Ground-state bootstrap of a soft mode with three components

On the whole of ℝ³, with ħ = 1, H = ½(p_x² + p_y² + p_z²) + V and
  V = −3(x² + y² + z²) + 0.5(x² + y² + z²)² + 3x.
Bound the ground energy E₀ on both sides.

Bounds, including derived ones, are rounded outwards (lower ones down, upper ones up). Widths and growth factors come from the printed numbers, and keep two significant digits.

Expanded, V = 0.5x⁴ + x²y² + x²z² + 0.5y⁴ + y²z² + 0.5z⁴ − 3x² − 3y² − 3z² + 3x. The ground state is invariant under z → −z, y → −y and (y, z) → (z, y). The partial derivatives of V are
  V_x = 2x³ + 2xy² + 2xz² − 6x + 3
  V_y = 2x²y + 2y³ + 2yz² − 6y
  V_z = 2x²z + 2y²z + 2z³ − 6z
Stationarity, ⟨[H, O]⟩ = 0, gives
  O = xp_x: ⟨p_x²⟩ = 2⟨x⁴⟩ + 2⟨x²y²⟩ + 2⟨x²z²⟩ − 6⟨x²⟩ + 3⟨x⟩
  O = yp_y: ⟨p_y²⟩ = 2⟨x²y²⟩ + 2⟨y⁴⟩ + 2⟨y²z²⟩ − 6⟨y²⟩
  O = p_x: 2⟨x³⟩ + 2⟨xy²⟩ + 2⟨xz²⟩ − 6⟨x⟩ + 3 = 0
So E₀ = ⟨ε⟩, with ε = 1.5x⁴ + 3x²y² + 3x²z² + 1.5y⁴ + 3y²z² + 1.5z⁴ − 6x² − 6y² − 6z² + 4.5x.

Every state has ⟨O†O⟩ ≥ 0, and the ground state also has ⟨O†[H, O]⟩ ≥ 0, as O cannot lower its energy. For O = ∂_x + W, with a polynomial W, these are ⟨P⟩ ≥ 0 and ⟨N⟩ ≥ 0, where
  P = xV_x + W² − W_x, N = ½V_xx − 2WV_x + 0.5|∇W|², and likewise in the other variables.

From below:
  O = ∂_x + 4 + 0.36x − 0.93x² − 0.93y² − 0.93z²: P₁ = 2.8649x⁴ + 3.7298x²y² + 3.7298x²z² + 0.8649y⁴ + 1.7298y²z² + 0.8649z⁴ − 0.6696x³ − 0.6696xy² − 0.6696xz² − 13.3104x² − 7.44y² − 7.44z² + 7.74x + 15.64
  O = ∂_y + 1.1y − 0.01xy: P₂ = 2.0001x²y² + 2y⁴ + 2y²z² − 0.022xy² − 4.79y² + 0.01x − 1.1
  O = ∂_z + 1.1z − 0.01xz: P₃ = 2.0001x²z² + 2y²z² + 2z⁴ − 0.022xz² − 4.79z² + 0.01x − 1.1
  ε − 0.5P₁ − 0.5P₂ − 0.5P₃ = 0.06755x⁴ + 0.13505x²y² + 0.13505x²z² + 0.06755y⁴ + 0.1351y²z² + 0.06755z⁴ + 0.3348x³ + 0.3458xy² + 0.3458xz² + 0.6552x² + 0.115y² + 0.115z² + 0.62x − 6.72
This equals −7.01 + 0.00105x²y² + 0.00105x²z² + vᵀGv, where the positive pivots of G's Gaussian elimination show that it is a sum of squares:
  v = (y² + z², x², x, 1), G = [0.06755, 0.067, 0.1729, 0.0575; 0.067, 0.06755, 0.1674, 0.049; 0.1729, 0.1674, 0.5572, 0.31; 0.0575, 0.049, 0.31, 0.29], pivots ≈ 0.068, 0.0011, 0.099, 0.0046
Hence E₀ ≥ −7.01.

From above:
  O = ∂_x + 1.8x + 1.2y² + 1.2z²: N₄ = −4.8x³y² − 4.8x³z² − 4.8xy⁴ − 9.6xy²z² − 4.8xz⁴ − 7.2x⁴ − 7.2x²y² − 7.2x²z² + 14.4xy² + 14.4xz² + 24.6x² − 3.32y² − 3.32z² − 10.8x − 1.38
  O = ∂_y + 0.43y − 0.28xy: N₅ = 1.12x³y² + 1.12xy⁴ + 1.12xy²z² − 1.72x²y² − 1.72y⁴ − 1.72y²z² − 3.36xy² + 1.0392x² + 8.1992y² + z² − 0.1204x − 2.90755
  O = ∂_z + 0.43z − 0.28xz: N₆ = 1.12x³z² + 1.12xy²z² + 1.12xz⁴ − 1.72x²z² − 1.72y²z² − 1.72z⁴ − 3.36xz² + 1.0392x² + y² + 8.1992z² − 0.1204x − 2.90755
  −ε − 0.35N₄ − 1.5N₅ − 1.5N₆ + 0.89V_x = 1.02x⁴ + 2.1x²y² + 2.1x²z² + 1.08y⁴ + 2.16y²z² + 1.08z⁴ + 1.78x³ + 1.78xy² + 1.78xz² − 5.7276x² − 6.6368y² − 6.6368z² − 5.6988x + 11.87565
This equals 1.3 + 0.04x²y² + 0.04x²z² + vᵀGv:
  v = (y² + z², x², x, 1), G = [1.08, 1.03, 0.89, −3.3184; 1.03, 1.02, 0.89, −3.26; 0.89, 0.89, 0.7924, −2.8494; −3.3184, −3.26, −2.8494, 10.57565], pivots ≈ 1.1, 0.038, 0.014, 0.13
Hence E₀ ≤ −1.3.

Give weight 1 to x, y and z and weight 2 to each momentum. Both conditions, for all O up to a total weight, and stationarity, for products of two such O, form a semidefinite program in the moments. Its least and greatest ⟨H⟩ bound E₀, and its duals are checked exactly. The width between the bounds is relative to the zero-point energy, E₀ − min V ≈ 3.23.

constraints | free moments | lower | upper | width | seconds
⟨V⟩ with position moments only | 9 | −10.0285 | none | — | 0.03
weight 2, without ⟨O†[H, O]⟩ ≥ 0 | 8 | −6.96 | none | — | 0.04
weight 2 (13 operators) | 10 | −6.96 | −2.78 | 1.3 | 0.06
weight 3 (32 operators) | 26 | −6.8007 | −6.707 | 0.029 | 0.1
weight 4 (71 operators) | 49 | −6.7982360 | −6.79788 | 1.1×10⁻⁴ | 0.6
weight 5 (140 operators) | 94 | −6.79822854 | −6.79822850 | 1.2×10⁻⁸ | 3

Trial states give E₀ ≤ −6.701 (Hartree product) and E₀ ≤ −6.79822836 (24 oscillator states a variable). The bootstrap's upper bound passes the first at weight 3.

With constraints left out at weight 4, each bound's distance from the opposite end of the best interval, [−6.79822854, −6.79822850], grows by the factor in brackets:

restriction | lower | upper
momenta appear in no product | −6.8072 (×1200) | −4.97 (×5200)
no O above weight 2 mixes variables | −6.827 (×3800) | −5.94 (×2500)
no O above weight 2 mixes three variables | −6.798244 (×2.1) | −6.79762 (×1.7)
⟨O†O⟩ only to weight 3 | −6.79842 (×26) | −6.7939 (×12)
no O of weight 4 acts on x | −6.7995 (×170) | −6.765 (×95)

The same constraints bound other means. The further columns are uncertified.

mean of | certified at weight 4 | a loose optimum at weight 2, without ⟨O†[H, O]⟩ ≥ 0 | Hartree product state
x | [−1.65583, −1.65564] | −1.61 | −1.68
x² | [2.90233, 2.90250] | 2.75 | 2.96
y² | [0.36748, 0.36751] | 0.44 | 0.33
x²y² | [0.95817, 0.95825] | 1.18 | 0.97
y²z² | [0.12790, 0.12799] | 0.11 | 0.11
x⁴ | [10.12797, 10.12874] | 9.17 | 10.34
p_x² | [1.70769, 1.70807] | 1.71 | 1.77

The covariance of x² and y² is in [−0.10853, −0.10829], so they are anticorrelated. O = y + 0.27xy + 0.03x²y − 0.02y³ − 0.02yz² has zero mean, ⟨O[H, O]⟩ ≤ 0.1949 and ⟨O²⟩ ≥ 0.1473, so E₁ − E₀ ≤ 1.324 (diagonalization gives 1.321). The variance of x is at least 0.16, so the dipole sum rule makes its polarizability at least 4 × 0.16² ≥ 0.102.